Density-matrix bounds for triplet germylene (GeH₂) as its Ge–H bonds stretch, (6e, 6o)

The model geometry, chosen for the triplet, is C2v, with these bond lengths in Å: each Ge–H 1.54. Angle: H1–Ge–H2 120°. From there Ge–H1 and Ge–H2 are set to r = 1.3, 1.54, 1.8, 2.2, 2.6, 3.1 and 3.9 Å, the pieces moving rigidly. At each point H is the Coulomb Hamiltonian of 6 electrons in the 6 natural orbitals of a ³B₁ CASSCF/def2-SVP solution, with 14 inner orbitals (7 a₁, 1 a₂, 3 b₁, 3 b₂) kept full. This finite model is defined by its integrals in double precision, and its lower bounds say nothing about the continuum.

Orbitals at 1.54 Å (C2v labels; main atomic weights):
1 (a₁): σ(Ge–H); Ge 4s 53%, H 1s 42%
2 (b₂): σ(Ge–H); H 1s 57%, Ge 4p 42%
3 (a₁): on Ge; Ge 4p 63%, Ge 4s 26%
4 (b₁): Ge 4pπ
5 (a₁): σ*(Ge–H); H 1s 45%, Ge 4p 31%
6 (b₂): σ*(Ge–H); Ge 4p 55%, H 1s 42%

E(r) is H's lowest triplet eigenvalue, in millihartree (mEh) from −2076.195 hartree. The correlation energy will mean its depth below Φ, the high-spin determinant of these orbitals with most weight in that state. How do the lower bounds hold up along this path, and what do they prove about its shape?

Energy bounds are rounded outwards (lower ones down, upper ones up). The gaps and percentages that follow come from the printed numbers.

⟨H⟩ is linear in the one- and two-electron density matrices (the moments), so its minimum under conditions that every state obeys is a lower bound, here certified in interval arithmetic. The minimizing moments are called the optimum. With annihilators a, occupations n = a†a and their total N, ⟨B†B⟩ ≥ 0 for any linear combination B of monomials aa (D), a†a† (Q) or a†a (G). For aaa (T1) or a†aa (T2), the three-electron terms cancel in ⟨B†B + BB†⟩ ≥ 0. With S_z = S = 1, the sum rules are ⟨X(N↑ − 4)⟩ = ⟨X(N↓ − 2)⟩ = ⟨XS₊⟩ = 0 for X = 1 or a†a.

Full CI gives the trial state Ψ (³B₁), which is numerically exact, so the gaps below are the lower bounds' own slack.
r | natural occupations | weight of Φ | correlation energy | E ≤
1.3 Å | 1.99 1.98 1.00 1.00 0.02 0.01 | 0.98 | 26.3 | 23.530
1.54 Å | 1.98 1.97 1.00 1.00 0.03 0.02 | 0.97 | 32.8 | −32.565
1.8 Å | 1.97 1.94 1.01 1.00 0.05 0.03 | 0.95 | 45.1 | −10.430
2.2 Å | 1.95 1.84 1.01 1.00 0.10 0.09 | 0.87 | 73.6 | 52.677
2.6 Å | 1.96 1.68 1.02 1.00 0.21 0.14 | 0.75 | 102 | 95.668
3.1 Å | 1.97 1.40 1.01 1.00 0.45 0.17 | 0.55 | 142 | 121.155
3.9 Å | 1.97 1.15 1.00 1.00 0.85 0.03 | 0.34 | 219 | 128.520
At 3.1 Å and 3.9 Å, Φ is a poor reference. It may lie well above the Hartree–Fock determinant, which would make the relative gaps there look smaller.

Lower bounds, with each gap as a share of the correlation energy:
r | DQ | DQG | DQG+T1 | DQG+T1+T2
1.3 Å | 7.49 (61%) | 21.892 (6.2%) | 23.442 (0.33%) | 23.527 (0.011%)
1.54 Å | −49.93 (53%) | −34.541 (6.0%) | −32.703 (0.42%) | −32.569 (0.012%)
1.8 Å | −34.9 (54%) | −12.89 (5.5%) | −10.685 (0.57%) | −10.441 (0.024%)
2.2 Å | 11.2 (56%) | 48.91 (5.1%) | 52.053 (0.85%) | 52.633 (0.060%)
2.6 Å | 23.2 (71%) | 90.82 (4.8%) | 94.377 (1.3%) | 95.588 (0.078%)
3.1 Å | 9.8 (78%) | 115.86 (3.7%) | 119.341 (1.3%) | 121.056 (0.070%)
3.9 Å | 17.0 (51%) | 125.10 (1.6%) | 128.437 (0.038%) | 128.512 (0.0037%)
mean seconds | 0.08 | 0.2 | 0.3 | 1.3

Next is the DQG optimum, uncertified. An eigenvalue is the least value of a condition's mean square over B with coefficients of norm 1 (– if above −10⁻⁵). At 3.1 Å and 3.9 Å another triplet is so close that the optimum may resemble a mixture of states.
r | DQG gap | largest difference from Ψ's occupations | T1 eigenvalue | T2 eigenvalue | gap closed by T1
1.3 Å | 1.638 | 0.0017 | −0.0028 | −0.0053 | 95%
1.54 Å | 1.976 | 0.0023 | −0.0041 | −0.0067 | 93%
1.8 Å | 2.46 | 0.0041 | −0.0063 | −0.0095 | 90%
2.2 Å | 3.767 | 0.012 | −0.012 | −0.017 | 83%
2.6 Å | 4.848 | 0.024 | −0.015 | −0.020 | 73%
3.1 Å | 5.295 | 0.088 | −0.022 | −0.023 | 66%
3.9 Å | 3.42 | 0.020 | −0.017 | −0.020 | 98%

At 1.54 Å, Ψ has the leading weights |221100⟩ 0.970, |111111⟩ 0.0060, |201120⟩ 0.0051 (digits are occupations of that point's natural orbitals, in order). The DQG optimum violates T1, for example on orbitals 2 [σ(Ge–H)], 3 [on Ge] and 5, 6 [σ*(Ge–H)]. Take B₁ = a₆↓a₅↓a₂↑ and B₂ = a₆↓a₃↓a₂↑ (braces are anticommutators).
rounded mean of | Ψ | DQG
{B₁†, B₁} = n₂↑n₅↓n₆↓ + (1−n₂↑)(1−n₅↓)(1−n₆↓) = 1 − n₂↑ − n₅↓ − n₆↓ + n₂↑n₅↓ + n₂↑n₆↓ + n₅↓n₆↓ | 0.0049 | 0.0053
{B₂†, B₂} = n₂↑n₃↓n₆↓ + (1−n₂↑)(1−n₃↓)(1−n₆↓) | 0.0070 | 0.0038
{B₁†, B₂} = [n₂↑n₆↓ − (1−n₂↑)(1−n₆↓)]a†₅↓a₃↓ = −(1 − n₂↑ − n₆↓)a†₅↓a₃↓ | 0.0055 | 0.0060
In the last column the cross term's size exceeds the Cauchy–Schwarz limit √(0.0053×0.0038) = 0.0045. For B = B₁ − B₂, ⟨B†B + BB†⟩ = 0.0053 + 0.0038 − 2×0.0060 = −0.0029, against 0.0009 in Ψ. Alone, this 2×2 block gives E ≥ −34.466, closing 3.8% of the gap.

That optimum also violates T2, for example on orbitals 2 [σ(Ge–H)] and 5, 6 [σ*(Ge–H)]. Take B₁ = a†₂↓a₆↑a₅↑ and B₂ = a†₅↓a₆↑a₂↑.
rounded mean of | Ψ | DQG
{B₁†, B₁} = (1−n₂↓)n₅↑n₆↑ + n₂↓(1−n₅↑)(1−n₆↑) = n₂↓ − n₂↓n₅↑ − n₂↓n₆↑ + n₅↑n₆↑ | 0.9707 | 0.9755
{B₂†, B₂} = n₂↑(1−n₅↓)n₆↑ + (1−n₂↑)n₅↓(1−n₆↑) | 0.0074 | 0.0042
{B₁†, B₂} = −[n₆↑ + (1−n₆↑)]a†₅↑a†₅↓a₂↓a₂↑ = −a†₅↑a†₅↓a₂↓a₂↑ | 0.0704 | 0.0676
In the last column the cross term's size exceeds the Cauchy–Schwarz limit √(0.9755×0.0042) = 0.0640. For B = B₁ − 12B₂, ⟨B†B + BB†⟩ = 0.9755 + 144×0.0042 − 24×0.0676 = −0.0421, against 0.3467 in Ψ. Alone, this 2×2 block gives E ≥ −34.534, closing 0.4% of the gap.

At 3.1 Å, where the DQG gap is largest in mEh, Ψ has the leading weights |221100⟩ 0.545, |211110⟩ 0.218, |201120⟩ 0.078. The DQG optimum violates T2, for example on orbitals 1 [Ge 4s] and 4 [Ge 4pπ]. For B = a†₁↑a₄↑a₁↓, {B†, B} = (1−n₁↑)n₁↓n₄↑ + n₁↑(1−n₁↓)(1−n₄↑) = n₁↑ − n₁↑n₁↓ − n₁↑n₄↑ + n₁↓n₄↑ has the mean 0.001 in Ψ, but −0.010 in that optimum. Alone, this inequality gives E ≥ 116.01, closing 2.8% of the gap.

That optimum also violates T1, for example on orbitals 1 [Ge 4s], 2 [σ(Ge–H)], 5 [σ*(Ge–H)] and 6 [Ge 4p]. Take B₁ = a₆↑a₂↓a₁↑ and B₂ = a₆↓a₅↑a₁↑.
rounded mean of | Ψ | DQG
{B₁†, B₁} = n₁↑n₂↓n₆↑ + (1−n₁↑)(1−n₂↓)(1−n₆↑) = 1 − n₁↑ − n₂↓ − n₆↑ + n₁↑n₂↓ + n₁↑n₆↑ + n₂↓n₆↑ | 0.029 | 0.075
{B₂†, B₂} = n₁↑n₅↑n₆↓ + (1−n₁↑)(1−n₅↑)(1−n₆↓) | 0.006 | 0.005
{B₁†, B₂} = [n₁↑ + (1−n₁↑)]a†₂↓a†₆↑a₆↓a₅↑ = a†₂↓a†₆↑a₆↓a₅↑ | −0.007 | −0.035
In the last column the cross term's size exceeds the Cauchy–Schwarz limit √(0.075×0.005) = 0.019. For B = B₁ + 2B₂, ⟨B†B + BB†⟩ = 0.075 + 4×0.005 − 4×0.035 = −0.045, against 0.025 in Ψ. Alone, this 2×2 block gives E ≥ 115.95, closing 1.7% of the gap.

At 3.9 Å, Ψ has the leading weights |211110⟩ 0.454, |221100⟩ 0.336, |201120⟩ 0.193. The DQG optimum violates T1, for example on orbitals 1 [Ge 4s], 4 [Ge 4pπ] and 6 [Ge 4p]. Take B₁ = a₆↓a₄↑a₁↓ and B₂ = a₆↓a₄↓a₁↑.
rounded mean of | Ψ | DQG
{B₁†, B₁} = n₁↓n₄↑n₆↓ + (1−n₁↓)(1−n₄↑)(1−n₆↓) = 1 − n₁↓ − n₄↑ − n₆↓ + n₁↓n₄↑ + n₁↓n₆↓ + n₄↑n₆↓ | 0.000 | 0.000
{B₂†, B₂} = n₁↑n₄↓n₆↓ + (1−n₁↑)(1−n₄↓)(1−n₆↓) | 0.000 | −0.003
{B₁†, B₂} = [n₆↓ + (1−n₆↓)]a†₁↓a†₄↑a₄↓a₁↑ = a†₁↓a†₄↑a₄↓a₁↑ | 0.000 | 0.010
The last column's −0.003 for B₂ is already impossible, and the cross term makes it worse. For B = B₁ − B₂, ⟨B†B + BB†⟩ = 0.000 − 0.003 − 2×0.010 = −0.023, against 0.000 in Ψ. Alone, this 2×2 block, the better of two tried, gives E ≥ 126.24, closing 33% of the gap.

One point's lower bound and another's upper bound enclose E(3.9 Å) − E(1.54 Å), which the trial energies put at 161.085.
conditions | at least | at most | width over that
DQG | 125.10 − (−32.565) = 157.665 | 128.520 − (−34.541) = 163.061 | 3.3%
DQG+T1 | 128.437 − (−32.565) = 161.002 | 128.520 − (−32.703) = 161.223 | 0.14%
DQG+T1+T2 | 128.512 − (−32.565) = 161.077 | 128.520 − (−32.569) = 161.089 | 0.0074%
DQG proves that 1.54 Å is the lowest of these points in this orbital space, whereas DQ cannot rule out 1.8 Å.